Moment bounds for a ligand-bridged pair of spin-3/2 ions, with an extra electron

The cluster has seven orbitals and nine electrons, with model parameters in eV:
- ions A and B: orbitals d₁, d₂ and d₃ at ε = −17; U = 8, J = 1
- ligand L: orbital p at ε = 0; no interaction
Each atom has Σ εᵢnᵢ + U Σ nᵢ↑nᵢ↓, plus Kanamori's (U − 5J/2)nᵢnⱼ − 2J Sᵢ·Sⱼ + J(c†ᵢ↑c†ᵢ↓cⱼ↓cⱼ↑ + h.c.) for each pair of its orbitals. The hopping −t Σσ (c†ᵢσ cⱼσ + h.c.) has t = 1.2 for A(d₁)–L(p) and B(d₁)–L(p).

E(S) is this finite model's lowest energy with total spin S, measured from −69 eV, the rounded minimum without hopping. Do high-degree operators on single atoms or bilinears between atoms give the better lower bound?

Bounds are rounded outwards (lower ones down, upper ones up). Gaps and percentages come from the printed numbers.

Writing n(s) for n electrons with spin s, the interacting atoms have these lowest energies at and near their fillings:
- A and B: 2(0) at −27; 2(1) at −29; 3(1/2) at −33; 3(3/2) at −36; 4(0) at −31; 4(1) at −33; 5(1/2) at −25

Without hopping, a lowest state has 3(3/2) on A, 2(0) on L and 4(1) on B, at −36 − 33. With it, numerical eigenvectors give E(1/2) ≤ −0.6683, E(3/2) ≤ −0.6767 and E(5/2) ≤ −0.7649. For certified lower bounds we minimize ⟨H⟩ over symmetric moments that make ⟨X†Y⟩ positive semidefinite for X and Y in one list for the whole cluster, in a state annihilated by Σnᵢ − 9, by the total Sᶻ − S and S⁺, and by operators that lead to an impossible sector. The list always has 1, c, c† and the bilinears within each atom.

One route adds the bilinears between atoms, which gives the D, Q and G conditions. The other makes each interacting atom's density matrix positive, and adds the spin-½ parts of its cubic operators c†cc and quintic ones c†c†ccc, with adjoints, in which just one orbital, a hopping one, appears an odd number of times. For example, with A's orbitals numbered in order, the commutator of c₁↑ with that atom's energy is −17c₁↑ + 8n₁↓c₁↑ + 5n₂↑c₁↑ + 6n₂↓c₁↑ − S⁻₂c₁↓ + c†₁↓c₂↓c₂↑ + 5n₃↑c₁↑ + 6n₃↓c₁↑ − S⁻₃c₁↓ + c†₁↓c₃↓c₃↑. Spin dressing adds Sᶻc↑ + S⁻c↓, with an ion's spin and another atom's hopping electron.

constraints | moments for each S | seconds | E(1/2) ≥ | E(3/2) ≥ | E(5/2) ≥ | gap/|E(3/2)|
atomic density matrices | 90, 90, 90 | 0.3 | −1.530 | −1.259 | −0.7650 | 86%
those + cubic | 126, 126, 126 | 0.9 | −0.976 | −0.957 | −0.7650 | 41%
those + cubic + quintic | 356, 356, 356 | 3.5 | −0.923 | −0.904 | −0.7650 | 34%
DQG | 96, 96, 96 | 0.4 | −1.782 | −1.759 | −0.7650 | 160%
DQG + atomic density matrices | 134, 134, 134 | 1.2 | −0.963 | −0.890 | −0.7650 | 32%
both routes | 384, 384, 384 | 4.6 | −0.831 | −0.788 | −0.7650 | 16%
both + spin dressing | 498, 498, 498 | 8.4 | −0.7471 | −0.7374 | −0.7650 | 9.0%

For the quartet, which hopping takes down to −0.677 eV, DQG leaves 4.8 times the gap that the atomic route does. The trial states put the quartet 88.2 meV above the sextet, and the table proves at least 27.5 meV. These are some uncertified optimal moments for S = 3/2, each rounded on its own, where a hop is Σσ (c†c + h.c.).

mean of | first row | with cubic | DQG | last row | trial state, symmetrized
electrons in A(d₁) | 1.111 | 1.306 | 1.043 | 1.308 | 1.580
electrons in A(d₂) | 1.272 | 1.161 | 1.250 | 1.139 | 1.000
electrons in L(p) | 1.691 | 1.745 | 1.914 | 1.827 | 1.841
spin squared on A | 2.572 | 2.633 | 2.746 | 2.707 | 2.727
hop A(d₁)–L(p) | 0.938 | 0.735 | 0.414 | 0.558 | 0.488
spin product of A and B | −0.630 | −0.765 | −0.893 | −0.903 | −0.992

Scaling every hopping changes the comparison as follows, leaving out S = 5/2 (within 1 meV throughout).

S | factor | E(S) ≤ | with cubic | gap | DQG | gap
1/2 | 0.25 | −0.0413 | −0.0682 | 65% | −1.283 | 3007%
1/2 | 0.5 | −0.1659 | −0.2648 | 60% | −1.382 | 733%
1/2 | 2 | −2.5622 | −3.349 | 31% | −3.390 | 32%
1/2 | 4 | −8.0831 | −8.983 | 11% | −8.771 | 8.5%
3/2 | 0.25 | −0.0493 | −0.0680 | 38% | −1.283 | 2502%
3/2 | 0.5 | −0.1903 | −0.2631 | 38% | −1.380 | 625%
3/2 | 2 | −2.4160 | −3.161 | 31% | −3.192 | 32%
3/2 | 4 | −7.9691 | −8.658 | 8.6% | −8.107 | 1.7%